Temple's bound by hand for the lowest Pᵉ level of charges −1, −1, +4 with masses 3, 2, ∞

Particles 1, 2 and 3 have charges −1, −1, +4 and masses 3, 2, ∞, and move in continuous space. With ħ = 1,
H = p₁²/6 + p₂²/4 − 4/r₁ − 4/r₂ + 1/r₁₂,
where r₁ and r₂ are measured from particle 3.
The Pᵉ sector has L = 1 and even parity. It has no s orbitals, so its continuum starts at E∞ = −6, the 2p energy of the pair (1, 3). Enclose its lowest level E₁ with a single exponential, relative to the binding energy B = E∞ − E₁.

Bounds are rounded outwards (lower ones down, upper ones up). Gaps and the final percentages come from the printed numbers.

The next level. Removing the positive term 1/r₁₂ lowers the first levels to −10 (2p2p), −70/9 (2p3p) and −7 (2p4p). On 2p2p and 2p3p, r₁₂ has the matrix D ≈ [0.76479, −0.19263; −0.19263, 1.6293], and by Cauchy–Schwarz 1/r₁₂ is at least the operator that is D⁻¹ on them and 0 elsewhere (Bazley's projection). Adding D⁻¹ to their energies gives [−8.6523, 0.1593; 0.1593, −7.1452], with eigenvalues −8.669 and −7.129. 2p4p and the higher states stay put, so, rounding down, E₂ ≥ −7.13. With no level in between, (H − E₁)(H + 7.13) ≥ 0, which is Temple's E₁ ≥ ⟨H⟩ − σ²/(−7.13 − ⟨H⟩) for a state with ⟨H⟩ < −7.13 and variance σ².

An uncorrelated function. Take φ = A exp(−5.8r₁ − 3.6r₂), with wⱼ = xⱼ + iyⱼ, A = w₁z₂ − z₁w₂ and θᵢ the angle at particle i:
Hφ/φ = −1327/150 − 2/(15r₁) − 0.4/r₂ + 1/r₁₂.
Here ⟨1/r₁⟩ = 2.9, ⟨1/r₂⟩ = 1.8 and ⟨1/r₁₂⟩ ≈ 1.4351, so ⟨H⟩ ≈ −8.84667 − 0.38667 − 0.72000 + 1.43510 = −8.51824, which rounds up to −8.5182. Also ⟨1/r₁₂²⟩ ≈ 2.5701, ⟨1/r₁²⟩ = 841/75, ⟨1/(r₁r₁₂)⟩ ≈ 4.4309, ⟨1/r₂²⟩ = 4.32 and ⟨1/(r₂r₁₂)⟩ ≈ 3.0167. The covariances of 1/r₁, 1/r₂ and 1/r₁₂ are
[2.803, 0, 0.2691; 0, 1.080, 0.4335; 0.2691, 0.4335, 0.5106].
Weighted by the coefficients in Hφ/φ, the diagonal gives 0.0498 + 0.1728 + 0.5106 and the cross terms −0.4186, so σ² ≈ 0.3146. Subtracting 0.3146/1.3882 gives −8.745 ≤ E₁ ≤ −8.5182.

A correlated function. Take φ = A exp(−6r₁ − 3.8r₂ + 0.35r₁₂):
Hφ/φ ≈ −9.661042 − 0.2/r₂ + 5/(12r₁₂) + 0.7 cos θ₁ + 0.665 cos θ₂.
Here ⟨1/r₂⟩ ≈ 1.75763, ⟨1/r₁₂⟩ ≈ 1.37076, ⟨cos θ₁⟩ ≈ 0.515254 and ⟨cos θ₂⟩ ≈ 0.813559, so ⟨H⟩ ≈ −9.661042 − 0.351526 + 0.571150 + 0.360678 + 0.541017 = −8.539723, which rounds up to −8.53972. The covariances of 1/r₂, 1/r₁₂, cos θ₁ and cos θ₂ are
[1.059, 0.4188, 0.1396, −0.1267; 0.4188, 0.4583, −0.04201, −0.06633; 0.1396, −0.04201, 0.1428, −0.02211; −0.1267, −0.06633, −0.02211, 0.05057].
Weighted by the coefficients in Hφ/φ, the diagonal gives 0.04236 + 0.07957 + 0.06997 + 0.02236 and the cross terms −0.15703, so σ² ≈ 0.05723. Subtracting 0.05723/1.40972 gives −8.5804 ≤ E₁ ≤ −8.53972.

For scale, a separate calculation with 91 Hylleraas terms gives −8.5470835 ≤ E₁ ≤ −8.5470806, whose upper end gives B ≈ 2.55. These are several choices of exp(−αr₁ − βr₂ + γr₁₂), some tuned on a coarse grid:
choice | α, β, γ | E₁ ≤ | σ² | E₁ ≥ | gap/B
hydrogenic | 6, 4, 0 | −8.4428 | 0.595 | −8.897 | 0.18
tuned for ⟨H⟩ at γ = 0 | 5.8, 3.4, 0 | −8.5237 | 0.3166 | −8.751 | 0.089
tuned for Temple at γ = 0 | 5.8, 3.6, 0 | −8.5182 | 0.3146 | −8.745 | 0.089
tuned for ⟨H⟩ | 6, 3.8, 0.35 | −8.53972 | 0.05723 | −8.5804 | 0.016
tuned for Temple | 6, 3.8, 0.35 | −8.53972 | 0.05723 | −8.5804 | 0.016
exact cusps | 6, 4, 0.6 | −8.5202 | 0.2066 | −8.669 | 0.058

One more term, ψ = (1 + t f) A exp(−6r₁ − 3.8r₂ + 0.35r₁₂), with t chosen for the lower bound:
f | t | E₁ ≤ | σ² | E₁ ≥ | gap/B
r₁₂² | −0.044 | −8.53656 | 0.0526 | −8.5740 | 0.015
r₁r₂ cos θ₃ | 0.14 | −8.54222 | 0.03782 | −8.5691 | 0.011
(r₁ − r₂)² | 0.047 | −8.5413 | 0.05013 | −8.5769 | 0.014
r₂ | −0.056 | −8.5372 | 0.05854 | −8.5789 | 0.016
The table leaves out f = r₁₂, r₁r₂, r₁, r₂² and (r₁₂ − r₂), each of which removes under 3% of the lower bound's error. For f = r₁r₂ cos θ₃, in Lehmann's form, E₁ ≥ −7.13 + ‖(H + 7.13)ψ‖²/⟨ψ|H + 7.13|ψ⟩ ≈ −7.13 − (2.045 − 0.2435t + 0.6488t²)/(1.410 − 0.01010t − 0.1201t²), which at t = 0.14 is at least −8.5691.

Measured from −8.5470806, that function's upper bound is 0.19% of B higher and its lower bound 0.86% lower, against 57% without repulsion. Bazley's small matrix itself gives E₁ ≥ −8.67, which is 4.8% lower.